Exactly solvable pieces for the spin-1 Heisenberg model on the stacked Shastry–Sutherland lattice, J = (2/3, 1, 2/3)

Spins 1 sit on the infinite stacked Shastry–Sutherland lattice (identical layers directly above each other). Its 3D cell has four sites (A1 to A4), and A3(0,−1,0) is A3 shifted by (0,−1,0) cells. Each cell's 14 bonds form three symmetry classes:
class 1, J₁ = 2/3: A1–A3, A1–A3(0,−1,0), A1–A4, A1–A4(1,0,0), A2–A3, A2–A3(−1,0,0), A2–A4, A2–A4(0,1,0) (in a layer, making sheets)
class 2, J₂ = 1: A1–A2, A3–A4(1,1,0) (in a layer, making dimers)
class 3, J₃ = 2/3: A1–A1(0,0,1), A2–A2(0,0,1), A3–A3(0,0,1), A4–A4(0,0,1) (between layers, making chains)
H = Σ J Sᵢ·Sⱼ counts each bond once, with ħ = 1. Bound the ground-state energy per site, e.

Decimal bounds are rounded outwards (lower ones down, upper ones up). Gaps and percentages come from the printed numbers.

Let cₖ be the mean of ⟨S·S⟩ over class k. The classes have 2, 1/2 and 1 bonds per site, so e = (4/3)c₁ + (1/2)c₂ + (2/3)c₃. An operator inequality on a small piece, averaged over its symmetry copies, constrains c₁, c₂ and c₃ in any state. Minimizing e under such constraints gives a lower bound. A piece's sites are numbered as listed, and a sum of spins shares its letter with its quantum number.

Single bonds allow −2 ≤ c₁, c₂, c₃ ≤ 1, so e ≥ −5, with the optimum c = (−2, −2, −2).

Stars.
(a) On the four-arm star {A1, A2, A3, A1(0,0,1), A1(0,0,−1)}, K = S₂+S₃+S₄+S₅ and T = S₁+K give S₁·K = (1/2)T(T+1) − (1/2)K(K+1) − 1, with minimum −5 at (K, T) = (4, 3) (next −4 at (3, 2), then −3 at (2, 1)). Its bonds 1–3 (class 1), 1–2 (class 2) and 1–4, 1–5 (class 3) give c₁ + c₂ + 2c₃ ≥ −5, which the last optimum's −8 violates.
(b) On the five-arm star {A1, A2, A3, A4, A3(0,−1,0), A4(1,0,0)}, K = S₂+…+S₆ and T = S₁+K give S₁·K = (1/2)T(T+1) − (1/2)K(K+1) − 1, with minimum −6 at (K, T) = (5, 4) (next −5 at (4, 3), then −4 at (3, 2)). Its bonds 1–3, 1–4, 1–5, 1–6 (class 1) and 1–2 (class 2) give 4c₁ + c₂ ≥ −6, which the last optimum's −10 violates.
(c) On the seven-arm star {A1, A2, A3, A4, A1(0,0,1), A1(0,0,−1), A3(0,−1,0), A4(1,0,0)}, K = S₂+…+S₈ and T = S₁+K give S₁·K = (1/2)T(T+1) − (1/2)K(K+1) − 1, with minimum −8 at (K, T) = (7, 6) (next −7 at (6, 5), then −6 at (5, 4)). Its bonds 1–3, 1–4, 1–7, 1–8 (class 1), 1–2 (class 2) and 1–5, 1–6 (class 3) give 4c₁ + c₂ + 2c₃ ≥ −8, which the last optimum's −14 violates.
By (a), (b) and (c), e = (2/9)(c₁ + c₂ + 2c₃) + (1/6)(4c₁ + c₂) + (1/9)(4c₁ + c₂ + 2c₃) ≥ −10/9 − 1 − 8/9 = −3, now at c = (−1, −2, −1).

Simplices.
(d) On the triangle {A1, A2, A4}, T = S₁+S₂+S₃ gives S₁·S₂ + S₁·S₃ + S₂·S₃ = (1/2)T(T+1) − 3, with minimum −3 at T = 0 (next −2 at 1, then 0 at 2). Its bonds 1–3, 2–3 (class 1) and 1–2 (class 2) give 2c₁ + c₂ ≥ −3, which the last optimum's −4 violates.
By (a), (c) and (d), e = (1/9)(c₁ + c₂ + 2c₃) + (2/9)(4c₁ + c₂ + 2c₃) + (1/6)(2c₁ + c₂) ≥ −5/9 − 16/9 − 1/2 = −17/6, now at c = (−1, −1, −3/2).

Complete multipartite pieces gain nothing, as c = (−1, −1, −3/2) still satisfies all 3 inequalities kept for these pieces, which aren't listed here.

Pieces with weighted inner bonds.
(e) On the 5-site piece {A1, A1(0,0,1), A1(0,0,−1), A2, A3}, K = S₄+S₅, L = S₂+S₃+K and T = S₁+L give 2S₁·L + S₄·S₅ = T(T+1) − L(L+1) + (1/2)K(K+1) − 4, with minimum −9 at (K, L, T) = (1, 3, 2) and (2, 4, 3) (next −8 at (0, 2, 1)). Its bonds 1–5, 4–5 (class 1), 1–4 (class 2) and 1–2, 1–3 (class 3), counted with their weights, give 3c₁ + 2c₂ + 4c₃ ≥ −9, which the last optimum's −11 violates.
(f) On the 8-site piece {A1, A1(0,0,1), A1(0,0,−1), A3(0,−1,0), A4(1,0,0), A2, A3, A4}, K = S₄+S₅, L = S₇+S₈, M = S₆+L, N = S₂+S₃+K+M and T = S₁+N give 2S₁·N + S₆·L + S₄·S₅ = T(T+1) − N(N+1) + (1/2)M(M+1) − (1/2)L(L+1) + (1/2)K(K+1) − 5, with minimum −14 at (K, L, M, N, T) = (1, 2, 1, 4, 3), (1, 2, 2, 5, 4), (2, 2, 1, 5, 4) and (2, 2, 2, 6, 5) (next −13). Its bonds 1–4, 1–5, 1–7, 1–8, 6–7, 6–8 (class 1), 1–6, 4–5 (class 2) and 1–2, 1–3 (class 3), counted with their weights, give 10c₁ + 3c₂ + 4c₃ ≥ −14, which the last optimum's −19 violates.
(g) On the 8-site piece {A1, A1(0,0,1), A1(0,0,−1), A3(0,−1,0), A4(1,0,0), A2, A3, A4}, K = S₄+S₅, L = S₇+S₈, M = S₆+L, N = S₂+S₃+K+M and T = S₁+N give 2S₁·N + S₆·L + 2S₄·S₅ = T(T+1) − N(N+1) + (1/2)M(M+1) − (1/2)L(L+1) + K(K+1) − 7, with minimum −15 at (K, L, M, N, T) = (0, 2, 1, 3, 2), (0, 2, 2, 4, 3), (1, 2, 1, 4, 3) and (1, 2, 2, 5, 4) (next −14 at (0, 2, 3, 5, 4) and (1, 2, 3, 6, 5)). Its bonds 1–4, 1–5, 1–7, 1–8, 6–7, 6–8 (class 1), 1–6, 4–5 (class 2) and 1–2, 1–3 (class 3), counted with their weights, give 10c₁ + 4c₂ + 4c₃ ≥ −15, which the last optimum's −20 violates.
By (e), (f) and (g), e = (1/21)(3c₁ + 2c₂ + 4c₃) + (1/14)(10c₁ + 3c₂ + 4c₃) + (1/21)(10c₁ + 4c₂ + 4c₃) ≥ −3/7 − 1 − 5/7 = −15/7, now at c = (−4/7, −1, −37/28).

Trial states give upper bounds.
Point the spins in a plane, with A1 at 0°, A2 at 90°, A3 at 225°, A4 at 225°, and turn them by 0°, 90° and 180° per cell along the three axes. Then c₁ = cos 135°, c₂ = cos 90° and c₃ = cos 180°, so e ≤ −1.6094.
Put A3 and A4 down and A1 and A2 up, reversing with each step along the third axis. Then 8 of 8, 0 of 2 and 4 of 4 bonds are antiparallel, so c = (−1, 1, −1) and e ≤ −3/2 = −1.5.
On each antiparallel bond, with i up and j down, now apply exp(−2iθ SˣᵢSʸⱼ), and write s = sin θ, u = cos θ. These gates commute, and a partner of spin S shortens a site's mean spin by u^(2S). Summing 2S over a site's partners gives m = 12. With g = uᵐ⁻¹, a gated bond's ⟨S·S⟩ is multiplied by gᵢgⱼ + s(gᵢ + gⱼ), and any other's by u^(2S) for each partner that its ends don't share:
  c₁ = −u²² − 2su¹¹
  c₂ = u¹⁶
  c₃ = −u²² − 2su¹¹
At s = 0.1, c ≈ (−1.08458, 0.92274, −1.08458) and e ≤ −1.7077.

Each row keeps the pieces above it, except in the last column. Gaps run from the exact fractions above to the −1.7077 of the gated state, relative to its magnitude.
pieces added | inequalities kept for these pieces (the strongest for each left side) | e ≥ | gap | e ≥ from these and single bonds
single bonds | 6 | −5.0000 | 193% | −5.0000
stars | 16 | −3.0000 | 76% | −3.0000
simplices | 1 | −2.8334 | 66% | −3.5000
complete multipartite pieces | 3 | −2.8334 | 66% | −3.7500
pieces with weighted inner bonds | 92 | −2.1429 | 25% | −2.1429
The last column also rests on:
  4c₁ ≥ −6, from equal weights on the square {A1, A2, A3, A4} (opposite corners first)
  2c₂ + 2c₃ ≥ −6, from equal weights on the square {A1, A2(0,0,1), A2, A1(0,0,1)} (opposite corners first)
  2c₁ + 2c₃ ≥ −6, from equal weights on the square {A1, A3(0,0,1), A3, A1(0,0,1)} (opposite corners first)
  for simplices, e = (1/3)c₁ + (2/3)c₃ + (1/2)(2c₁ + c₂) ≥ −2/3 − 4/3 − 3/2 = −7/2
  for complete multipartite pieces, e = (7/24)(4c₁) + (1/4)(2c₂ + 2c₃) + (1/12)(2c₁ + 2c₃) ≥ −7/4 − 3/2 − 1/2 = −15/4
Of the inequalities kept in all rows together, 102 aren't printed above, as no bound in the table needs them.

So −2.1429 ≤ e ≤ −1.7077. The gated state leaves slack 3.2534 in (e), 1.5841 in (f) and 3.5068 in (g). Multiplied by 1/21, 1/14 and 1/21, that is 36%, 26% and 38% of the gap of 0.4352. With e ≤ −1.7077, single bonds and the lettered inequalities force −1.750 ≤ c₁ ≤ 0.151; c₃ ≤ 0.439.

Varying J₃ alone also uses:
  2c₃ ≥ −3, from equal weights on the two-arm star {A1, A1(0,0,1), A1(0,0,−1)}
  4c₁ + c₂ + 4c₃ ≥ −9, from weights 2 (1–2, 1–3, 1–4, 1–5) and 1 (4–5) on the 5-site piece {A1, A1(0,0,1), A1(0,0,−1), A3(0,−1,0), A4(1,0,0)}
  10c₁ + 3c₂ ≥ −10, from weights 2 (1–2, 1–3, 1–4, 1–5, 1–6) and 1 (2–3, 4–5, 4–6) on the 6-site piece {A1, A3(0,−1,0), A4(1,0,0), A2, A3, A4}
  10c₁ + 4c₂ ≥ −11, from weights 2 (1–2, 1–3, 1–4, 1–5, 1–6, 2–3) and 1 (4–5, 4–6) on the 6-site piece {A1, A3(0,−1,0), A4(1,0,0), A2, A3, A4}
The bound is then a broken line:
J₃ | optimal c | e ≥
0 to 8/15 | (−7/10, −1, −1) | −43/30 − J₃
8/15 to 26/33 | (−4/7, −1, −37/28) | −53/42 − (37/28)J₃
26/33 to 22/15 | (−5/8, −5/8, −47/32) | −55/48 − (47/32)J₃
22/15 to 2 | (−3/5, −3/5, −3/2) | −11/10 − (3/2)J₃